Weighted Anderson clusters for the spin-(1, 1, 3/2, ½) Heisenberg ladder with columnar dimerization

Each cell n ∈ ℤ has spins aₙ, bₙ, cₙ and dₙ of lengths 1, 1, 3/2 and ½ (ħ = 1), and

H = Σₙ [aₙ·cₙ + bₙ·dₙ + 1.5 (cₙ·aₙ₊₁ + dₙ·bₙ₊₁) + 0.5 (aₙ·bₙ + cₙ·dₙ)].

Bound the ground-state energy per cell, e, by sharing each coupling among its copies in a finite cluster, equally and then optimally.

Gaps and percentage ranges come from the printed, rounded bounds, and the ranges are rounded outwards (lower ends down, upper ends up).

If the translates of K add up to H, then e is at least K's lowest level. All bounds are verified and rounded outwards. On the consecutive sites b₁, c₁, d₁, a₂, b₂, c₂ (written b₁…c₂), equal shares give

K = a₂·c₂ + b₁·d₁ + (3/2) (c₁·a₂ + d₁·b₂) + (1/2) (a₂·b₂ + c₁·d₁).

The lowest sectors of K begin at −6.398 for total spin ½ (25 multiplets), −6.889 for 3/2 (39), −7.256 for 5/2 (38) and −7.5992 for 7/2 (27). So e ≥ −7.600.

On b₁…d₂, equal shares give

K = a₂·c₂ + (1/2) (b₁·d₁ + b₂·d₂ + a₂·b₂) + (3/2) (c₁·a₂ + d₁·b₂) + (1/4) (c₁·d₁ + c₂·d₂).

The lowest sectors of K begin at −7.382 for total spin 1 (64 multiplets), −7.535 for 2 (77), −7.714 for 3 (65) and −6.796 for 4 (41). So e ≥ −7.714.

The lowest multiplet has ⟨b₁·d₁⟩ = −0.48 and ⟨b₂·d₂⟩ = −0.72; ⟨c₁·d₁⟩ = −0.61 and ⟨c₂·d₂⟩ = −0.91. To first order, moving part of a positive coupling to a copy with a higher mean raises the level. Optimizing and rounding gives

K = a₂·c₂ + 0.925 b₁·d₁ + 0.075 b₂·d₂ + 1.5 c₁·a₂ + 1.5 d₁·b₂ + 0.5 a₂·b₂ + 0.55 c₁·d₁ − 0.05 c₂·d₂.

The lowest sectors of K begin at −6.920 for total spin 1, −7.267 for 2, −7.5915 for 3 and −7.590 for 4. So e ≥ −7.592.

Matrix-product states of bond dimension χ give e ≤ −6.806 (χ = 2), −7.277 (χ = 4), −7.370 (χ = 8) and −7.381 (χ = 16 to 48). For 7 of the 14 clusters tried, picked by their results, the table has the lower bound with equal shares, that level's total spin, and the bound with optimized shares. A gap is the distance to −7.381 as a fraction of |e| ≈ 7.381.

cluster | spins | states | equal shares | total spin | gap | optimized | gap | time
d₁…a₃ | 6 | 432 | −8.614 | ½ | 17% | −8.614 | 17% | 0.01 s
c₁…d₂ | 6 | 576 | −7.936 | 2 | 7.5% | −7.930 | 7.4% | 0.03 s
a₁…b₂ | 6 | 648 | −8.209 | 1 | 11% | −8.197 | 11% | 0.03 s
b₁…c₂ | 6 | 864 | −7.600 | 7/2 | 3.0% | −7.600 | 3.0% | 0.02 s
a₁…c₂ | 7 | 2592 | −7.767 | 5/2 | 5.2% | −7.590 | 2.8% | 0.07 s
c₁…b₃ | 8 | 5184 | −7.749 | 2 | 5.0% | −7.567 | 2.5% | 0.2 s
a₁…a₃ | 9 | 15552 | −8.026 | 1 | 8.7% | −7.564 | 2.5% | 0.5 s

So −7.564 ≤ e ≤ −7.381. The lower bound comes from the row a₁…a₃, by a separate certificate that is not printed. The cluster d₁…a₃, which cuts b₁·d₁, c₁·a₂, c₁·d₁ on the left and a₃·c₃, d₂·b₃, a₃·b₃ on the right, leaves an optimized gap of 1.233, which is 5.6 times the 0.219 of b₁…c₂, which cuts a₁·c₁, d₀·b₁, a₁·b₁ on the left and b₂·d₂, c₂·a₃, c₂·d₂ on the right. On a₁…c₂ optimizing gains 0.177. With the rest kept equal, reweighting aₙ·cₙ alone recovers 34% of the unrounded gain; aₙ·bₙ alone, 28% (separate gains need not add up).

On a₁…a₃, the rounded shares below, listed from left to right, prove e ≥ −7.566. This cluster's −7.564 in the table above uses the shares before rounding. At the optimum, some state of the lowest level gives all copies of a term one mean. The means are uncertified.

term | copies' means at equal shares | new shares | common mean at the optimum | trial state
aₙ·cₙ | −2.11, −1.61 | 0.04, 0.96 | −1.796 | −1.686
bₙ·dₙ | −0.45, −0.80 | 0.94, 0.06 | −0.617 | −0.587
cₙ·aₙ₊₁ | −2.05, −2.41 | 1.36, 0.14 | −2.083 | −2.066
dₙ·bₙ₊₁ | −0.90 | 1.5 | −0.796 | −0.789
aₙ·bₙ | −1.22, −0.84 | −0.05, 0.55 | −0.964 | −0.956
cₙ·dₙ | −0.54, −0.72 | 0.53, −0.03 | −0.704 | −0.697

The classical energy is −5.875, so fluctuations deepen it by 25.6 to 28.8%. Linear spin-wave theory gives −7.2877, above [−7.564, −7.381].

With coupling J on aₙ·bₙ and cₙ·dₙ, the cluster b₁…d₂ has these rounded best shares. The upper bounds use χ ≤ 16.

J | equal-share bound | shares of bₙ·dₙ | cₙ·dₙ | e ≥ | e ≤
0.25 | −7.354 | 1, 0 | 0.25, 0 | −7.233 | −7.005
0.75 | −8.149 | 1, 0 | 0.75, 0 | −8.033 | −7.825
1 | −8.635 | 1, 0 | 1, 0 | −8.518 | −8.319
1.5 | −9.715 | 1, 0 | 1.5, 0 | −9.604 | −9.416